Bounding an observable with 2-RDM conditions: 6 electrons in 6 orbitals of the molecule O=CCCCl with its C3–C4 bond stretched to 2.40 Å

The molecule C₃H₅ClO (SMILES O=CCCCl, with its heavy atoms numbered from the left), with its C3–C4 bond stretched from 1.52 to 2.40 Å. Bond lengths in Å: C4–Cl 1.79; C4–H10 1.09. We keep 6 electrons in 6 atom-centred combinations of RHF/6-31G orbitals, and freeze the other 42. They are 1 = sp(C4→Cl), 2 = sp(Cl→C4), 3 = sp(C4→H10), 4 = s(H10), 5 = sp(C3→C4), 6 = sp(C4→C3).

H = Σ h_pq E_pq + ½ Σ (pq|rs)(E_pq E_rs − δ_qr E_ps), where E_pq = a_p†a_q + b_p†b_q, and a and b annihilate up and down electrons. Our bounds are for this finite model, defined by these rounded integrals, with h_pq = h_qp, (pq|rs) = (qp|rs) = (rs|pq) and all others zero. Repulsion integrals under 5 were replaced by their mean field. All energies are in millihartree.
h11 = −2687, h22 = −2102, h33 = −2728, h44 = −2053, h55 = −1624, h66 = −2512, h12 = −342, h13 = −131, h14 = −42, h15 = −1, h16 = −76, h23 = −76, h24 = −33, h25 = −4, h26 = −43, h34 = −415, h35 = −6, h36 = −70, h45 = −15, h46 = −17, h56 = −90
(11|11) = 728, (11|22) = 398, (11|33) = 630, (11|44) = 370, (11|55) = 247, (11|66) = 565, (22|22) = 637, (22|33) = 315, (22|44) = 235, (22|55) = 182, (22|66) = 303, (33|33) = 808, (33|44) = 496, (33|55) = 248, (33|66) = 580, (44|44) = 822, (44|55) = 192, (44|66) = 350, (55|55) = 628, (55|66) = 312, (66|66) = 636
(12|12) = 12, (13|13) = 67, (14|14) = 5, (16|16) = 51, (34|34) = 13, (36|36) = 59, (46|46) = 7, (56|56) = 8
(11|12) = 16, (11|13) = 32, (11|14) = 16, (11|16) = 22, (11|23) = 6, (11|26) = 5, (11|34) = −15, (11|36) = −14, (11|46) = 13, (11|56) = −16, (22|12) = 22, (22|13) = 29, (22|14) = 11, (22|16) = 16, (22|23) = −8, (22|25) = −5, (22|26) = −11, (22|36) = −14, (22|56) = −5, (33|12) = −5, (33|13) = 18, (33|15) = 5, (33|16) = −19, (33|23) = 12, (33|26) = 9, (33|34) = 7, (33|36) = 13, (33|56) = −18, (44|13) = 12, (44|14) = −19, (44|16) = −18, (44|23) = 9, (44|34) = 25, (44|45) = −7, (44|46) = −32, (55|13) = −10, (55|16) = 9, (55|26) = 6, (55|36) = 18, (55|46) = 10, (55|56) = −7, (66|13) = −12, (66|14) = 13, (66|16) = 22, (66|23) = 9, (66|26) = 11, (66|34) = −12, (66|36) = 27, (66|46) = 17, (66|56) = −7
(12|13) = 7, (12|16) = 5, (13|36) = −10, (14|16) = 5, (16|46) = 6, (35|36) = −5

We want two-sided bounds on A = d5, the probability that sp(C3→C4) is doubly occupied, in the lowest singlet. Which conditions matter for it? The variational 2-RDM (two-electron reduced density matrix) lower bound, or bootstrap, is a semidefinite program. Its unknowns are the one- and two-body moments (expectation values), and it minimizes ⟨H⟩ under conditions that the true state meets. The moments that it finds, the minimizer, need not be those of any state. They can be taken real, and averaged over spin rotations. We start with the sum rules ⟨N⟩ = 6, ⟨E_pq N⟩ = 6⟨E_pq⟩ and ⟨S²⟩ = 0, and with ⟨O†O⟩ ≥ 0 for every O that removes two electrons (the P condition), adds two (Q) or moves one (G). To bound A, we minimize ⟨A⟩ or ⟨−A⟩ instead, with the ceiling ⟨H⟩ ≤ −9772.11, which is just above the energy of the trial state. At each step we try further conditions, going on to larger ones, up to a limit, if none gains much. We shortlist them by their results, and from that list keep the cheapest that narrows the range at least half as much as the best. Tables also give the gain in the energy bound.

For orbital 1, say, α1 = a1†a1, β1 = b1†b1, α1′ = 1 − α1, n1 = E11, m1 = 2 − n1, q1 = n1 − 1, S1 is its spin, and s1 and d1 project on single and double occupation. A configuration lists the number of electrons in each orbital. We compare with a trial state, here the lowest singlet eigenvector, at −9772.118. Its main configurations, with their weights rounded down, are 111111 25.1%, 112011 11.9%, 021111 11.6%, 022011 6.5%, 110211 6.1%, 201111 5.7%. Numbers are computed in floating point unless they are called proved. Proved bounds are rounded outwards. Unproved energies and gains can be off by 1 in their last digit, as we round them so that they add up. Working uses the printed numbers, an expectation value given without working uses the unrounded moments, and a 0 may be a small number rounded.

The trial state has ⟨A⟩ = 0.1081. Adding λA to H, made Hermitian, would change its energy by λ⟨A⟩ − ½χλ² to second order, with χ = 0.372 per hartree. So actual states with a small extra energy g can shift ⟨A⟩ by about √(2χg). P, Q and G bound the energy by −9777.277, which is g = 5.167 below the ceiling, and that suggests a range of ±0.0620. Diagonalizing H + λA for all λ shows that actual singlet states within that g shift it by −0.0539 and +0.0695 at most.

Step 1. The range is 0.0530 to 0.1759, a width of 0.1229. We always look at the end that is further from the trial state's value. Here that is the upper end, the minimizer of ⟨−A⟩. We show a few of the moments, rounded, in units of 10⁻⁴. We mostly pick ones that differ a lot from the trial state's, or that A or a test below depends on.
moment | meaning | trial state | minimizer
d5 | sp(C3→C4) doubly occupied | 1081 | 1759
q5 | excess electrons in sp(C3→C4) | −387 | 548
q6 | excess electrons in sp(C4→C3) | 426 | −483
q3q6 | excess electrons in sp(C4→H10) times excess electrons in sp(C4→C3) | −134 | −327
E65 | an electron from sp(C3→C4) to sp(C4→C3) | 8589 | 8991
E65m5 | an electron from sp(C3→C4) to sp(C4→C3), times holes in sp(C3→C4) | 4630 | 4080
E65n6 | an electron from sp(C3→C4) to sp(C4→C3), times electrons in sp(C4→C3) | 4648 | 4116
Against the trial state, the minimizer changes the terms of H that move no electrons by +8.60. Among the others, it saves most on moving an electron from sp(C3→C4) to sp(C4→C3) (−11.39).

In the first two steps we search separately for broken equations ⟨[H, E_pq]⟩ = 0, and may reserve a numbered test for one of them, even if other kinds of test promise more. To find the other numbered tests, we scan thousands of simple inequalities at the minimizer, and pick a few that it breaks, favouring short ones with a large estimated gain.

(1) An eigenstate's energy doesn't change to first order when sp(C3→C4) is rotated into sp(C4→C3), so ⟨[H, E65]⟩ = 0. We write out the commutator's largest terms, with the moments as plain numbers, and add the others last.
⟨[H, E65]⟩ = ⟨−259 E65 + 308 E65n6 + 300 E65m5 + 332 E65q3 + 318 E65q1 + 59 E35E63 + 158 E65q4 + …⟩ = −259(0.8991) + 308(0.4116) + 300(0.408) + 332(0.1471) + 318(−0.1185) + 59(−0.5266) + 158(−0.146) + (−39.83) ≈ −66.51, which is impossible.

Erdahl's T1 condition is ⟨O†O + OO†⟩ ≥ 0 for any sum O of products of three annihilators. The three-body terms cancel.
(2) This tests the amplitude for moving an electron from sp(C4→Cl) to sp(C4→C3) with the T1 operators u = a3a4b6, v = b1a3a4 and w = b3a4a6, writing (u,v) for ⟨u†v + vu†⟩.
(u,u) = ⟨α3α4β6 + α3′α4′β6′⟩ = ⟨1 − α3 − α4 − β6 + α3α4 + α3β6 + α4β6⟩ = 10000 − 5782 − 4225 − 4759 + 15 + 2614 + 2146 = 9
(v,v) = ⟨β1α3α4 + β1′α3′α4′⟩ = ⟨1 − β1 − α3 − α4 + β1α3 + β1α4 + α3α4⟩ = 10000 − 4323 − 5782 − 4225 + 2389 + 1933 + 15 = 7
(w,w) = ⟨β3α4α6 + β3′α4′α6′⟩ = ⟨1 − β3 − α4 − α6 + β3α4 + β3α6 + α4α6⟩ = 10000 − 5782 − 4225 − 4759 + 2903 + 2614 + 1992 = 2743
(u,v) = ⟨−b6†b1 + b6†b1α3 + b6†b1α4⟩ = −366 + 244 + 131 = 9
(u,w) = ⟨−a3†b6†b3a6⟩ = 150
(v,w) = ⟨−a6†b3†b1a3⟩ = −54
For O = 13u − 11v − w, (O,O) = 169(9) + 121(7) + 2743 − 286(9) − 26(150) + 22(−54) = −2551, which is impossible. The trial state gives 3920.

Braces limit O to some orbitals. Three sets in braces give the orbitals for each of O's three factors. We can ask that a few orbitals have a positive reduced density matrix, with only the electron numbers and spins that the other orbitals can complete. Its higher moments are new unknowns, shared with any other condition on those orbitals. The Brillouin conditions are ⟨[H, E_pq]⟩ = 0, which holds in any eigenstate.
A condition's cost is its number of Lagrange multipliers: one for an equation or inequality, and r(r + 1)/2 for each spin block with r rows, which makes 2034 for P, Q and G.
To search for good orbitals for a type of condition, we estimate the gains of many choices for the end that we look at, solve with up to three of the most promising, and list the best for that end. Other candidates may just take the orbitals of a numbered test. In all we solve with 13 conditions, and list 7.
condition | cost | energy gain | least ⟨A⟩ | greatest ⟨A⟩ | width
(1) alone | 1 | 0.000 | 0.0710 | 0.1480 | 0.0770
(2) with any coefficients | 6 | 0.118 | 0.0537 | 0.1754 | 0.1217
T1 on {3}{4}{1,6} | 13 | 0.189 | 0.0540 | 0.1748 | 0.1208
Brillouin conditions | 15 | 0.000 | 0.0725 | 0.1449 | 0.0724
T1 on {1,5,6} | 37 | 0.140 | 0.0536 | 0.1751 | 0.1215
density matrix of {3,4,5} | 105 | 0.485 | 0.0554 | 0.1725 | 0.1171
T1 on {3,6}{4,5,6}{4,5,6} | 130 | 0.566 | 0.0557 | 0.1718 | 0.1161
The Brillouin conditions close 0% of the energy gap, but 41% of the range. We keep (1) alone.

Step 2. We look at the upper end, the minimizer of ⟨−A⟩.
moment | meaning | trial state | minimizer
d5 | sp(C3→C4) doubly occupied | 1081 | 1480
s5 | sp(C3→C4) singly occupied | 7451 | 6745
S3·S4 | spin correlation of sp(C4→H10) and s(H10) | −4290 | −4318
E65 | an electron from sp(C3→C4) to sp(C4→C3) | 8589 | 9232
E31E53 | electrons from sp(C4→Cl) to sp(C4→H10) and from sp(C4→H10) to sp(C3→C4) | 182 | 285

T2 is like T1, but for products of a creator followed by two annihilators.
(3) This tests the spins and occupations of sp(C4→H10), s(H10) and sp(C3→C4) with the T2 operators u = b3†a3a4, v = b1†a1a4 and w = b5†a4a5.
(u,u) = ⟨α3β3′α4 + α3′β3α4′⟩ = ⟨β3 − α3β3 + α3α4 − β3α4⟩ = 5814 − 2935 + 15 − 2893 = 1
(v,v) = ⟨α1β1′α4 + α1′β1α4′⟩ = ⟨β1 − α1β1 + α1α4 − β1α4⟩ = 4370 − 1417 + 1840 − 1938 = 2855
(w,w) = ⟨α4α5β5′ + α4′α5′β5⟩ = ⟨β5 + α4α5 − α4β5 − α5β5⟩ = 4852 + 2040 − 1901 − 1480 = 3511
(u,v) = ⟨−a1†b3†b1a3⟩ = 96
(u,w) = ⟨a3†b5†b3a5⟩ = 146
(v,w) = ⟨a1†b5†b1a5⟩ = 158
For O = 20u − v − w, (O,O) = 400(1) + 2855 + 3511 − 40(96) − 40(146) + 2(158) = −2598, which is impossible. The trial state gives 4433.

(4) This tests the amplitude for moving an electron from sp(Cl→C4) to sp(C4→H10) with the T1 operators u = a1a3a4, v = a1a2a4 and w = a3a4a5.
(u,u) = ⟨α1α3α4 + α1′α3′α4′⟩ = ⟨1 − α1 − α3 − α4 + α1α3 + α1α4 + α3α4⟩ = 4
(v,v) = ⟨α1α2α4 + α1′α2′α4′⟩ = ⟨1 − α1 − α2 − α4 + α1α2 + α1α4 + α2α4⟩ = 24
(w,w) = ⟨α3α4α5 + α3′α4′α5′⟩ = ⟨1 − α3 − α4 − α5 + α3α4 + α3α5 + α4α5⟩ = 8
(u,v) = ⟨−a3†a2 + a3†a2α1 + a3†a2α4⟩ = 14
(u,w) = ⟨−a5†a1 + a5†a1α3 + a5†a1α4⟩ = −8
(v,w) = ⟨−a3†a5†a2a1⟩ = 5
For O = 2u − v + w, (O,O) = 4(4) + 24 + 8 − 4(14) + 4(−8) − 2(5) = −50, which is impossible. The trial state gives 40.

T2′ extends T2 by letting each of its two squares add its own single annihilators, on any of the same orbitals, to O. Doublet or quartet limits O to that spin.
We solve with 33 conditions, and list 10. From a long list like this one we also drop some at random, but never the best of all for that end.
condition | cost | energy gain | least ⟨A⟩ | greatest ⟨A⟩ | width
(3) alone | 1 | 0.118 | 0.0714 | 0.1475 | 0.0761
(4) alone | 1 | 0.036 | 0.0710 | 0.1477 | 0.0767
(4) with any coefficients | 6 | 0.036 | 0.0710 | 0.1477 | 0.0767
(3) with any coefficients | 6 | 0.205 | 0.0717 | 0.1472 | 0.0755
Brillouin conditions | 15 | 0.000 | 0.0725 | 0.1449 | 0.0724
T2′ on {3,4} | 81 | 0.011 | 0.0710 | 0.1480 | 0.0770
density matrices of {1,2,6}, {1,5,6}, {3,4,5} and {3,4,6} | 420 | 1.247 | 0.0761 | 0.1432 | 0.0671
quartet T2 on {1,2,3,4,5}†{3,5,6}{4,5,6} | 465 | 0.883 | 0.0738 | 0.1440 | 0.0702
density matrix of {2,3,4,6} | 860 | 2.180 | 0.0789 | 0.1376 | 0.0587
T1 on {1,2,3,4,6} | 875 | 2.434 | 0.0815 | 0.1379 | 0.0564
The Brillouin conditions close 0% of the energy gap, and 6% of the range. We keep the density matrix of {2,3,4,6}.

Step 3. We look at the upper end, the minimizer of ⟨−A⟩.
moment | meaning | trial state | minimizer
d5 | sp(C3→C4) doubly occupied | 1081 | 1376
s5 | sp(C3→C4) singly occupied | 7451 | 6928
s6 | sp(C4→C3) singly occupied | 7400 | 6888
E62 | an electron from sp(Cl→C4) to sp(C4→C3) | 374 | 473
E65 | an electron from sp(C3→C4) to sp(C4→C3) | 8589 | 9097

We solve with 30 conditions, and list 10.
condition | cost | energy gain | least ⟨A⟩ | greatest ⟨A⟩ | width
Brillouin conditions | 15 | 0.002 | 0.0801 | 0.1354 | 0.0553
density matrix of {1,2,6} | 105 | 0.532 | 0.0818 | 0.1352 | 0.0534
T1 on {1,2,5,6} | 220 | 0.710 | 0.0832 | 0.1344 | 0.0512
T2 on {1,5,6}†{1,2}{2,5} | 276 | 0.382 | 0.0811 | 0.1361 | 0.0550
T1 on {1,6}{2,5}{1,2,3,5} | 289 | 0.832 | 0.0835 | 0.1337 | 0.0502
quartet T2 on {1,2,3,4,6}†{1,5,6}{2,5,6} | 465 | 0.696 | 0.0827 | 0.1342 | 0.0515
T1 on {1,2,3,5,6} | 875 | 1.175 | 0.0860 | 0.1316 | 0.0456
density matrices of {1,2,3,6} and {1,2,5,6} | 1720 | 1.742 | 0.0897 | 0.1276 | 0.0379
quartet T2 on {1,3,4,6}†{1,3,4,5,6}{2,3,4,5,6} | 1830 | 1.301 | 0.0862 | 0.1304 | 0.0442
T2 on {1,2,5,6}†{1,2,6}{2,3,6} | 1896 | 0.796 | 0.0833 | 0.1338 | 0.0505
We keep T1 on {1,2,3,5,6}.

Step 4. We look at the upper end, the minimizer of ⟨−A⟩.
moment | meaning | trial state | minimizer
d5 | sp(C3→C4) doubly occupied | 1081 | 1316
s5 | sp(C3→C4) singly occupied | 7451 | 7026
s6 | sp(C4→C3) singly occupied | 7400 | 6983
E62 | an electron from sp(Cl→C4) to sp(C4→C3) | 374 | 451
E65 | an electron from sp(C3→C4) to sp(C4→C3) | 8589 | 9005

We solve with 25 conditions, and list 10.
condition | cost | energy gain | least ⟨A⟩ | greatest ⟨A⟩ | width
Brillouin conditions | 15 | 0.006 | 0.0871 | 0.1299 | 0.0428
T1 on {1,2,3} | 37 | 0.000 | 0.0860 | 0.1316 | 0.0456
density matrix of {1,2,3} | 105 | 0.003 | 0.0860 | 0.1316 | 0.0456
T2 on {1,2,3} | 423 | 0.000 | 0.0860 | 0.1316 | 0.0456
quartet T2 on {1,3,4,5,6}†{3,5,6}{4,5,6} | 465 | 0.061 | 0.0864 | 0.1312 | 0.0448
density matrix of {1,2,3,6} | 860 | 0.507 | 0.0893 | 0.1279 | 0.0386
T1 on {1,2,3,4,6} | 875 | 0.321 | 0.0880 | 0.1294 | 0.0414
T2′ on {3,4,5,6}†{4,5,6}{3,4,5,6} | 2646 | 0.047 | 0.0863 | 0.1312 | 0.0449
all of T1 | 2695 | 0.864 | 0.0921 | 0.1249 | 0.0328
T2′ on {1,2,3,6} | 2928 | 0.280 | 0.0877 | 0.1297 | 0.0420
We keep the density matrix of {1,2,3,6}.

Step 5. We look at the upper end, the minimizer of ⟨−A⟩.
moment | meaning | trial state | minimizer
d5 | sp(C3→C4) doubly occupied | 1081 | 1279
s5 | sp(C3→C4) singly occupied | 7451 | 7095
s6 | sp(C4→C3) singly occupied | 7400 | 7052
E62 | an electron from sp(Cl→C4) to sp(C4→C3) | 374 | 439
E65 | an electron from sp(C3→C4) to sp(C4→C3) | 8589 | 8947

A triangle inequality says that the probabilities of an occupation pattern on three spin orbitals and of its opposite have a nonnegative sum.
We solve with 27 conditions, and list 10.
condition | cost | energy gain | least ⟨A⟩ | greatest ⟨A⟩ | width
Brillouin conditions | 15 | 0.010 | 0.0902 | 0.1264 | 0.0362
doublet T1 on {6}{4,5,6}{1,2,3,5,6} | 210 | 0.015 | 0.0894 | 0.1277 | 0.0383
quartet T1 | 210 | 0.099 | 0.0900 | 0.1271 | 0.0371
T1 on {3,4,5,6} | 220 | 0.018 | 0.0895 | 0.1277 | 0.0382
all triangle inequalities | 440 | 0.000 | 0.0893 | 0.1279 | 0.0386
doublet T1 on {1,3,4}{1,2,3,5}{2,3,4,5,6} | 1711 | 0.399 | 0.0926 | 0.1247 | 0.0321
T2′ on {1,2,3,4,6}†{3,5,6}{3,5,6} | 1773 | 0.033 | 0.0897 | 0.1276 | 0.0379
all of T1 | 2695 | 0.588 | 0.0943 | 0.1228 | 0.0285
T2′ on {1,2,3,4,5} | 10455 | 0.347 | 0.0919 | 0.1248 | 0.0329
T2′ on {3,4,5,6}†{2,3,5,6}{1,3,4,5,6} | 10912 | 0.451 | 0.0930 | 0.1241 | 0.0311
We keep doublet T1 on {1,3,4}{1,2,3,5}{2,3,4,5,6}.

Step 6. We look at the upper end, the minimizer of ⟨−A⟩.
moment | meaning | trial state | minimizer
d5 | sp(C3→C4) doubly occupied | 1081 | 1247
s5 | sp(C3→C4) singly occupied | 7451 | 7152
s6 | sp(C4→C3) singly occupied | 7400 | 7108
E62 | an electron from sp(Cl→C4) to sp(C4→C3) | 374 | 429
E65 | an electron from sp(C3→C4) to sp(C4→C3) | 8589 | 8897

Three-positivity is ⟨O†O⟩ ≥ 0 for every O with terms of degree one and three, with the three-body moments as new unknowns. The stability condition is ⟨[O†, [H, O]]⟩ ≥ 0 for every combination O of the E_pq, which keeps N and S and so can't lower the energy.
We solve with 12 conditions, and list 9.
condition | cost | energy gain | least ⟨A⟩ | greatest ⟨A⟩ | width
Brillouin conditions | 15 | 0.004 | 0.0934 | 0.1236 | 0.0302
density matrices of {1,2,4}, {1,2,5}, {1,3,4} and {1,3,5} | 420 | 0.000 | 0.0926 | 0.1247 | 0.0321
stability condition | 666 | 0.000 | 0.0926 | 0.1247 | 0.0321
density matrix of {1,3,5,6} | 860 | 0.434 | 0.0968 | 0.1202 | 0.0234
T2 on {3,4,5,6} | 2380 | 0.000 | 0.0926 | 0.1247 | 0.0321
all of T1 | 2695 | 0.189 | 0.0943 | 0.1228 | 0.0285
T2 on {1,2,3,4,5,6}†{5,6}{1,2,3,5,6} | 5559 | 0.265 | 0.0953 | 0.1226 | 0.0273
three-positivity on {1,3,5,6} | 5732 | 0.330 | 0.0956 | 0.1215 | 0.0259
T2 on {1,2,3,4,5,6}†{5,6}{1,2,3,4,5,6} | 8745 | 0.418 | 0.0968 | 0.1206 | 0.0238
We keep the density matrix of {1,3,5,6}.

For comparison, we add whole conditions to P, Q and G in place of ours.
condition | cost | energy gap | width | width with the Brillouin conditions too
all of T1 | 2695 | 1.126 | 0.0578 | 0.0337
all of T2′ | 30201 | 0.108 | 0.0186 | 0.0109

For the conditions that we kept, the Lagrange multipliers write A and −A as constants plus terms with nonnegative expectation values (sum-of-squares certificates, too long to print). Rounding them and the trial state, checking in exact arithmetic and rounding the result outwards proves 0.0967 ≤ ⟨A⟩ ≤ 0.1203.